The quadrupole moment Θ_xx of tropothione from density matrices under an energy cap

Tropothione, C₇H₆S, is the planar ring C(S)–CH–CH–CH–CH–CH–CH, numbered 1 to 7 in that order, with S8 on C1. The ring atoms lie on a circle in the yz plane, with z pointing from its centre to C1 and numbers increasing from +z towards +y, and outside bonds are radial. Its bonds, and their symmetric copies, are C1–C2 = 1.45, C2–C3 = 1.37, C3–C4 = 1.43, C4–C5 = 1.37, C1–S8 = 1.68 and C–H = 1.09 Å. Ĥ is the Coulomb Hamiltonian of 8 π electrons (56 more are frozen) in 8 orbitals: π₁² π₂² π₃² π₄² of Hartree–Fock (RHF) in cc-pVDZ, and the 4 virtual π combinations closest to the STO-3G space. Its rounded integrals define a finite-basis problem, not the continuum one. Energies are in mEh, with totals counted from E(RHF) = −666.065 Eh. The Fock levels are π₁ −523, π₂ −423 (26% on C1), π₃ −406 (27% each on C3 and C6), π₄ −283 (49% on S8), π₅ 114 (32% on C1), π₆ 124 (24% each on C2 and C7), π₇ 384 (28% on C1) and π₈ 390 (26% each on C4 and C5). Percentages are uncertified weights of orbitals on atoms and, below, of vectors in excitations i → a of the RHF determinant (only the largest are listed).

ψ is the lowest of 900 ¹A₁ states (in C₂v), and A is the quadrupole moment Θ_xx, ½Σq(3x² − r²) over all charges q, about the centre of nuclear charge (in ea₀²). Operators are projected on these states. Enclose ⟨A⟩ in ψ by semidefinite programs over the 583 elements of the one- and two-electron density matrices, given the electron number N, the spin S and an upper bound U on the energy. Bounds are rounded outwards. Widths are taken from the printed bounds; other table entries, intermediate steps and diagnostics use unrounded values.

The one-electron matrix of A has the rounded eigenvalues 0.01, 1.96, 2.01, 5.57, 5.63, 8.35, 9.22, 9.28, and the nuclei and frozen electrons add −44.31. Filling the unrounded ones from either end with 4 pairs gives A₋ = −25.2 ≤ A ≤ A₊ = 20.7. Shell by shell, RHF gives −44.307 (nuclei and frozen electrons) + 2×3.749 (π₁) + 2×5.274 (π₂) + 2×3.831 (π₃) + 2×6.991 (π₄) ≈ −4.62. Every state has ⟨O†O⟩ ≥ 0 for O ~ aa (D), a†a† (Q) and a†a (G), and ⟨O†O + OO†⟩ ≥ 0 for aaa (T1) and a†aa (T2). For O ~ a†a that keep its spin and spatial symmetry, the eigenstate ψ also obeys 13 Brillouin equations ⟨[Ĥ, O]⟩ = 0 (B) and, being the lowest, stability, ⟨[O†, [Ĥ, O]]⟩ ≥ 0 (St). So ⟨A⟩ lies between the extremes of A over all density matrices that pass these tests and have ⟨Ĥ⟩ ≤ U; no gap is needed. With U = −90.89, from full CI, verified dual solutions give these intervals, whose widths are in units of 0.296, the distance from RHF's −4.616 to the uncertified true −4.912:
conditions | largest block | seconds | energy ≥ | ⟨A⟩ | width
D and occupations ≤ 2 | 21 | 0.29 | −1972 | [−25.2, 20.6] | 150
DQ | 21 | 0.34 | −910 | [−11.7, 6.5] | 61
DQG | 34 | 0.62 | −108 | [−7.2, −2.7] | 15
DQG + B | 34 | 0.60 | −108 | [−5.9, −4.0] | 6.4
DQG + T1 + T2 | 260 | 21 | −91.57 | [−5.37, −4.45] | 3.1
DQG + T1 + T2 + B | 260 | 23 | −91.57 | [−5.09, −4.74] | 1.2

B removes 58% of the DQG width. It cannot raise the energy bound, since the relaxed set is closed under orbital rotations. T1 and T2 take the distance from that bound to U from 17.11 to 0.68, for which a square-root law predicts a width of 4.5×√(0.68/17.11) ≈ 0.90; it is 0.92. Keeping occupations between 0 and 2, DQG + B gives [−6.1, −3.6] without D, [−6.1, −3.7] without Q and [−9.4, 4.7] without G.

On states of this N and S, with the squares O†O sorted by O's spin, the DQG certificates read, with rounded multipliers, A + 7.2 ⪰ 0.0619(U − Ĥ) + squares, whose mean in ψ includes 37% from singlet G, 23% from singlet Q and 18% from singlet D; and −2.7 − A ⪰ 0.0700(U − Ĥ) + squares, whose mean in ψ includes 34% from singlet G, 23% from singlet Q and 20% from triplet G. DQG's extreme one-electron density matrices (uncertified) differ most in:
element | of A | at the minimum | in ψ | at the maximum
π₂–π₅ | 3.06 | −0.196 | −0.006 | 0.110
π₄–π₅ | 1.08 | −0.158 | −0.103 | 0.045
π₃–π₆ | 2.05 | −0.096 | −0.029 | 0.102
π₄–π₇ | 2.06 | −0.087 | −0.008 | 0.071
The minimum has |⟨[Ĥ, O]⟩| = 170 for the rotation of π₂ into π₅, and a violated doublet T2 condition, led by a†(π₆) a(π₅) a(π₄). The maximum has |⟨[Ĥ, O]⟩| = 160 for the rotation of π₂ into π₅, and a violated doublet T2 condition, led by a†(π₂) a(π₃) a(π₆).

Looser caps give these intervals, beside the extremes over genuine states under the same cap:
cap U | all ¹A₁ states (uncertified) | DQG | DQG + B | DQG + B + St
none | – | [−25.2, 20.7] | [−21.4, 18.1] | [−13.4, 7.7]
0 (RHF) | [−9.9, 0.6] | [−10.3, 1.0] | [−7.2, −2.3] | [−7.2, −2.3]
−82.7 (CISD) | [−6.5, −3.3] | [−7.7, −2.1] | [−6.1, −3.8] | [−6.1, −3.8]
−90.89 (full CI) | [−4.97, −4.85] | [−7.2, −2.7] | [−5.9, −4.0] | [−5.9, −4.0]

Under the RHF and CISD caps, DQG + B gives a narrower interval than perfect knowledge of which density matrices belong to states would. With no cap, B and St leave 46% of DQG's interval, and B alone 86%. The RHF value, −4.616, is first excluded by DQG + T1 + T2 + B, and that proves that correlation in this space lowers ⟨A⟩ by 0.12 to 0.48 ea₀². ⟨A⟩ is negative, as DQG is the first to prove.